Completing the square for a linear rotor in an axial field

(a) A linear rotor has H = L² + V with V = −4 cos θ − 2 cos²θ, in units of its rotational constant. E₀ is its lowest energy with L_z = 2. Bound E₀ from below by factorizing H, and from above by a trial state.
(b) As in (a), with V = −4 cos θ − 4 cos²θ.
(c) As in (a), with V = −4 cos θ − 6 cos²θ.

Bounds are rounded outwards (lower ones down, upper ones up). Gaps, and the percentages by which bounds miss, come from the rounded numbers as printed.

(a) Writing ψ = f(θ) sin²θ e^(2iϕ) turns H into −∇² + V on f, where ∇²f = f″ + 5f′ cot θ, with weight sin⁵θ, and V gains the constant 6. With c = cos θ ∈ [−1, 1] and the constant 6 included, V = −2c² − 4c + 6.

For real W(θ), integrating ‖f′ + Wf‖² by parts gives H = A†A + U, with A = d/dθ + W and U = V + div W − W², where div W = W′ + 5W cot θ. As A†A ≥ 0, E₀ ≥ inf U, and a number lies under U if the difference can be written with no negative term.

With W = ac sin θ, U = a²c⁴ + (−a² + 7a − 2)c² − 4c + 6 − a, and inf U is largest near a = 1.04. For W = c sin θ,
  div W = 7c² − 1 and W² = c² − c⁴
  U = c⁴ + 4c² − 4c + 5
  U − 4 = c⁴ + 4c² − 4c + 1 = 4(c − 1/2)² + c⁴ ≥ 0
so E₀ ≥ 4.

Upper bound. The mean energy of any trial state is at least E₀. Take f = 1 + 2c/3, so that f′ = −(2/3) sin θ. Averaging over the normalized measure, ⟨cⁿ⁺²⟩/⟨cⁿ⟩ = (n + 1)/(n + 7) and odd moments vanish, so ⟨c²⟩ = 1/7 and ⟨c⁴⟩ = 1/21. Then
  norm = ⟨4c²/9 + 4c/3 + 1⟩ = 4/63 + 1 = 67/63
  kinetic = ⟨−4c²/9 + 4/9⟩ = −4/63 + 4/9 = 8/21
  potential = ⟨−8c⁴/9 − 40c³/9 − 14c²/3 + 4c + 6⟩ = −8/189 − 2/3 + 6 = 1000/189
and E₀ ≤ (8/21 + 1000/189)/(67/63) = 16/3 < 5.334.

So 4.000 ≤ E₀ ≤ 5.334, a gap of 12% of the height above the bottom of the well (11.3). Numerically (uncertified) E₀ ≈ 5.2902. On the same scale the lower bound misses it by 11%, and the upper by 0.39%. In the numerical state, ⟨A†A⟩ makes up 25% of E₀ − 4 and ⟨U − 4⟩ the other 75%.

(b) With c = cos θ ∈ [−1, 1] and the constant 6 included, V = −4c² − 4c + 6.

With W = ac sin θ, U = a²c⁴ + (−a² + 7a − 4)c² − 4c + 6 − a, and inf U is largest near a = 1.35. For W = (3c/2) sin θ,
  div W = 21c²/2 − 3/2 and W² = 9c²/4 − 9c⁴/4
  U = 9c⁴/4 + 17c²/4 − 4c + 9/2
  U − 291/80 = 9c⁴/4 + 17c²/4 − 4c + 69/80 = (9/4)(c² − 1/6)² + 5(c − 2/5)² ≥ 0
so E₀ ≥ 291/80 > 3.637.

With W = (bc + a) sin θ, U = b²c⁴ + 2abc³ + (a² − b² + 7b − 4)c² + (−2ab + 6a − 4)c − a² − b + 6, and inf U is largest near a = 0.732 and b = 0.537. For W = (11c/20 + 29/40) sin θ,
  div W = 77c²/20 + 87c/20 − 11/20 and W² = −121c⁴/400 − 319c³/400 − 357c²/1600 + 319c/400 + 841/1600
  U = 121c⁴/400 + 319c³/400 + 117c²/1600 − 179c/400 + 7879/1600
  U − 481/100 = (c − 3/8)²[(c + 1)(121c/400 + 231/320) + 1871/25600] + (1/256)(c + 239/400)² + 761/640000 ≥ 0
so E₀ ≥ 481/100 = 4.81.

Upper bound. Take f = 1 + c/2, so that f′ = −(1/2) sin θ. Averaging over the normalized measure, ⟨cⁿ⁺²⟩/⟨cⁿ⟩ = (n + 1)/(n + 7) and odd moments vanish, so ⟨c²⟩ = 1/7 and ⟨c⁴⟩ = 1/21. Then
  norm = ⟨c²/4 + c + 1⟩ = 1/28 + 1 = 29/28
  kinetic = ⟨−c²/4 + 1/4⟩ = −1/28 + 1/4 = 3/14
  potential = ⟨−c⁴ − 5c³ − 13c²/2 + 2c + 6⟩ = −1/21 − 13/14 + 6 = 211/42
and E₀ ≤ (3/14 + 211/42)/(29/28) = 440/87 < 5.058.

A more flexible state does better. Take f = 1 + 5c/6 + 2c²/3, so that f′ = (−4c/3 − 5/6) sin θ. With ⟨c⁶⟩ = 5/231 as well,
  norm = ⟨4c⁴/9 + 10c³/9 + 73c²/36 + 5c/3 + 1⟩ = 4/189 + 73/252 + 1 = 991/756
  kinetic = ⟨−16c⁴/9 − 20c³/9 + 13c²/12 + 20c/9 + 25/36⟩ = −16/189 + 13/84 + 25/36 = 289/378
  potential = ⟨−16c⁶/9 − 56c⁵/9 − 89c⁴/9 − 73c³/9 + 3c²/2 + 6c + 6⟩ = −80/2079 − 89/189 + 3/14 + 6 = 7907/1386
and E₀ ≤ (289/378 + 7907/1386)/(991/756) = 53800/10901 < 4.936.

So 4.810 ≤ E₀ ≤ 4.936, a gap of 0.98% of the height above the bottom of the well (12.9). Numerically (uncertified) E₀ ≈ 4.9264. On the same scale the lower bounds 3.637 and 4.810 miss it by 10% and 0.90%, and the upper bounds 5.058 and 4.936 by 1.0% and 0.074%. In the numerical state, and for the last W, ⟨A†A⟩ makes up 1% of E₀ − 481/100 and ⟨U − 481/100⟩ the other 99%.

(c) With c = cos θ ∈ [−1, 1] and the constant 6 included, V = −6c² − 4c + 6.

With W = ac sin θ, U = a²c⁴ + (−a² + 7a − 6)c² − 4c + 6 − a, and inf U is largest near a = 1.68. For W = 2c sin θ,
  div W = 14c² − 2 and W² = 4c² − 4c⁴
  U = 4c⁴ + 4c² − 4c + 4
  U − 3 = 4c⁴ + 4c² − 4c + 1 = 4(c − 1/2)² + 4c⁴ ≥ 0
so E₀ ≥ 3.

With W = (bc + a) sin θ, U = b²c⁴ + 2abc³ + (a² − b² + 7b − 6)c² + (−2ab + 6a − 4)c − a² − b + 6, and inf U is largest near a = 0.776 and b = 0.837. For W = (5c/6 + 3/4) sin θ,
  div W = 35c²/6 + 9c/2 − 5/6 and W² = −25c⁴/36 − 5c³/4 + 19c²/144 + 5c/4 + 9/16
  U = 25c⁴/36 + 5c³/4 − 43c²/144 − 3c/4 + 221/48
  U − 217/50 = (c − 9/20)²[(c + 1)(25c/36 + 85/72) + 13/192] + (35/3072 − c/160) ≥ 0
so E₀ ≥ 217/50 = 4.34.

Upper bound. Take f = 1 + c, so that f′ = −sin θ. Averaging over the normalized measure, ⟨cⁿ⁺²⟩/⟨cⁿ⟩ = (n + 1)/(n + 7) and odd moments vanish, so ⟨c²⟩ = 1/7 and ⟨c⁴⟩ = 1/21. Then
  norm = ⟨c² + 2c + 1⟩ = 1/7 + 1 = 8/7
  kinetic = ⟨−c² + 1⟩ = −1/7 + 1 = 6/7
  potential = ⟨−6c⁴ − 16c³ − 8c² + 8c + 6⟩ = −2/7 − 8/7 + 6 = 32/7
and E₀ ≤ (6/7 + 32/7)/(8/7) = 19/4 = 4.75.

A more flexible state does better. Take f = 1 + c + 3c²/4, so that f′ = (−3c/2 − 1) sin θ. With ⟨c⁶⟩ = 5/231 as well,
  norm = ⟨9c⁴/16 + 3c³/2 + 5c²/2 + 2c + 1⟩ = 3/112 + 5/14 + 1 = 155/112
  kinetic = ⟨−9c⁴/4 − 3c³ + 5c²/4 + 3c + 1⟩ = −3/28 + 5/28 + 1 = 15/14
  potential = ⟨−27c⁶/8 − 45c⁵/4 − 141c⁴/8 − 13c³ + c² + 8c + 6⟩ = −45/616 − 47/56 + 1/7 + 6 = 1611/308
and E₀ ≤ (15/14 + 1611/308)/(155/112) = 7764/1705 < 4.554.

So 4.340 ≤ E₀ ≤ 4.554, a gap of 1.5% of the height above the bottom of the well (14.5). Numerically (uncertified) E₀ ≈ 4.5338. On the same scale the lower bounds 3.000 and 4.340 miss it by 11% and 1.3%, and the upper bounds 4.750 and 4.554 by 1.5% and 0.14%. In the numerical state, and for the last W, ⟨A†A⟩ makes up 1% of E₀ − 217/50 and ⟨U − 217/50⟩ the other 99%.